Bose–Hubbard model on the zigzag chain at fixed chemical potential: moment bootstrap

Each site of the infinite zigzag chain (short bonds join i to i + 1, and long bonds i to i + 2) holds any number of bosons, n = b†b. A site has 2 short bonds and 2 long bonds.
H = −Σ_short (b_i†b_j + h.c.) − ¼ Σ_long (b_i†b_j + h.c.) + 6 Σ n_i(n_i − 1) − 5 Σ n_i.
Bound e, the lowest energy per site over all particle numbers.

Bounds and proved ranges are rounded outwards (lower ends down, upper ends up). Gaps come from the rounded bounds.

For a first lower bound, dropping (b_i − b_j)†(b_i − b_j) ≥ 0 from every bond leaves 6n(n − 1) − (15/2)n on each site. For n = 0, 1, 2, … this convex function starts 0, −15/2, −3, 27/2, so e ≥ −15/2.

Trial states give the upper bounds −5.0659 from a mean-field product with ⟨n⟩ = 1.01 and |⟨b⟩| = 0.53; −5.2872 from a product of clusters of 4 sites; −5.2431, −5.4178, −5.4192 and −5.4193 from matrix-product states of bond dimension 2, 4, 8 and 12.

The bootstrap works with the moments of a large periodic lattice's ground state, which stays a ground state when averaged over the space group, complex conjugation and the global phase. Let 1 be a neighbour of site 0 across a short bond and 2 be a neighbour across a long bond, and average over the choices. Then
e = −5⟨n⟩ + 6⟨b†²b²⟩ − 2⟨b₀†b₁⟩ − ½⟨b₀†b₂⟩.
Minimizing this under constraints that the ground state obeys gives a lower bound. For any operators O, the matrix ⟨O†O′⟩ is positive (positivity), and ⟨[H, O]⟩ = 0 (stationarity). As no O can lower the energy, the matrix G(O, O′) = ½⟨O†[H, O′] + O′†[H, O]⟩ is positive too (stability). For example,
G(b, b) = 5⟨n⟩ − 12⟨b†²b²⟩ + 2⟨b₀†b₁⟩ + ½⟨b₀†b₂⟩
G(b†, b†) = −5 + 19⟨n⟩ + 12⟨b†²b²⟩ − 2⟨b₀†b₁⟩ − ½⟨b₀†b₂⟩
G(n, n) = 2⟨b₀†b₁⟩ + ½⟨b₀†b₂⟩
G(b², b²) = −2⟨b†²b²⟩ − 24⟨b†³b³⟩ + 4⟨b₀†²b₀b₁⟩ + ⟨b₀†²b₀b₂⟩
G(b†b², b†b²) = −7⟨b†²b²⟩ − 31⟨b†³b³⟩ − 12⟨b†⁴b⁴⟩ + 4⟨b₀†²b₀b₁⟩ + ⟨b₀†²b₀b₂⟩ + 2⟨b₀†³b₀²b₁⟩ + ½⟨b₀†³b₀²b₂⟩
G(b†², b†²) = 4 + 152⟨n⟩ + 146⟨b†²b²⟩ + 24⟨b†³b³⟩ − 8⟨b₀†b₁⟩ − 2⟨b₀†b₂⟩ − 4⟨b₀†²b₀b₁⟩ − ⟨b₀†²b₀b₂⟩
G(b, b†b²) = −7⟨b†²b²⟩ − 12⟨b†³b³⟩ + 2⟨b₀†²b₀b₁⟩ + ½⟨b₀†²b₀b₂⟩

The first rung is positivity for the operators 1, b₀², b₀³, and b, b† and n on site 0 and its 4 neighbours. Later rungs add stationarity and stability, which grow with the moments in use, and these groups of operators with their adjoints (not counting any that the first rung has):
hops (8 operators): b_i†b_j, n_j on bonds at site 0
far (48 operators): b within seven steps
two-step (20 operators): b_i†b_k for two-step paths that contain site 0, other than the hops
cubics (42 operators): b_i, n_i b_i, n_i b_j, b_i†b_j² on the hops' bonds
pairs (17 operators): b_i², b_i b_j there
quartics (25 operators): b_i†²b_i², b_i†²b_i b_j, n_i n_j there
integers: ⟨O†(n₀ − m)(n₀ − m − 1)O′⟩ is positive, for m = 0…3 and O of degree 2 or less
Each dual certificate is checked in interval arithmetic. Its residual is controlled by a priori bounds ⟨b†ᵏbᵏ⟩ ≤ 1.7, 1.1, 0.35, 0.19, … for k = 1, 2, …, which follow from G(bᵏ, bᵏ) ≥ 0.

Each row keeps the earlier constraints. Where there was a choice, the first column shows the gap that each candidate would leave, and the best was taken. Gaps to −5.4193 are relative to the size of the best trial state's hopping energy, which is 0.901.
gap if added | added | moments | largest matrix | e ≥ | gap | seconds (other candidates excluded)
– | first rung | 11 | 6 | −7.5938 | 241% | 0.03
– | stationarity and stability | 17 | 6 | −7.5938 | 241% | 0.01
hops 23%, far 241%, two-step 51%, cubics 27%, pairs 241%, quartics 175%, integers 231% | hops | 84 | 14 | −5.6308 | 23% | 0.04
far 23%, two-step 15%, cubics 14%, pairs 18%, quartics 10%, integers 23% | quartics | 221 | 39 | −5.5093 | 10% | 0.1
far 10%, two-step 6.6%, cubics 7.5%, pairs 9.3%, integers 8.4% | two-step | 407 | 59 | −5.4789 | 6.6% | 0.3
far 6.4%, cubics 4.1%, pairs 4.9%, integers 4.9% | cubics | 589 | 59 | −5.4561 | 4.1% | 1
far 2.2%, pairs 3.9%, integers 3.7% | far | 1170 | 59 | −5.4390 | 2.2% | 5
pairs 2.0%, integers 1.8% | integers | 1191 | 59 | −5.4354 | 1.8% | 4
– | pairs | 1191 | 59 | −5.4350 | 1.7% | 5
The last rung has 175 stationarity equations. Its gap is 16% without stability, 14%* without quartics, 4.4% without hops, 4.3% without cubics, 3.7% without far, 3.1% without two-step, 2.0% without stationarity, 2.0% without integers and 1.8% without pairs. An asterisk means that the solver stalled short of the optimum, and the entry is the best that was certified with those constraints or some of them.

Some optimal moments of the first and last rungs follow. They are uncertified, and quantities at an optimum use their unrounded values. Extremizing a moment on the last rung, with the energy held below the best trial state's, proves a range for it. A dash marks a first-rung moment that isn't in e, or a range that wasn't calculated.
moment | first rung | last rung | proved range
⟨n⟩ | 1.125 | 1.005 | 0.987 to 1.024
⟨b†²b²⟩ | 0.141 | 0.094 | 0.073 to 0.127
⟨b₀†b₁⟩ | 1.125 | 0.417 | 0.377 to 0.458
⟨b₀†b₂⟩ | 1.125 | 0.280 | –
⟨n₀n₁⟩ | – | 0.977 | –
⟨b†³b³⟩ | – | 0.002 | –
At the last optimum, G(b, b†b²)² ≤ G(b, b) G(b†b², b†b²) reads 0.140² ≤ 4.87 × 0.382. The bounds leave open whether the density is exactly 1. In all, −5.4350 ≤ e ≤ −5.4193. Fitted to the last rung's moments, the operator A ≈ b₀ + 1.64n₀b₀ − 0.55 Σ_short b_j + 0.61 Σ_long b_j − 0.011n₀ Σ_short b_j − 0.083n₀ Σ_long b_j − 2.89 Σ_short n_j b_j + 0.98 Σ_long n_j b_j has ⟨A†A⟩ = 0.0070 before rounding, against 1.0 for its first term alone, so its square is a nearly tight constraint.

With stationarity, stability, hops, quartics and two-step added, at other chemical potentials:
coefficient of Σ n | e ≥ | trial state's e | ⟨n⟩
1 | −0.436 | −0.384 | 0.31 to 0.58
−2 | −2.61 | −2.43 | 0.71 to 1.01
−8 | −8.66 | −8.52 | 1.02 to 1.37
−11 | −12.78 | −12.55 | 1.31 to 1.73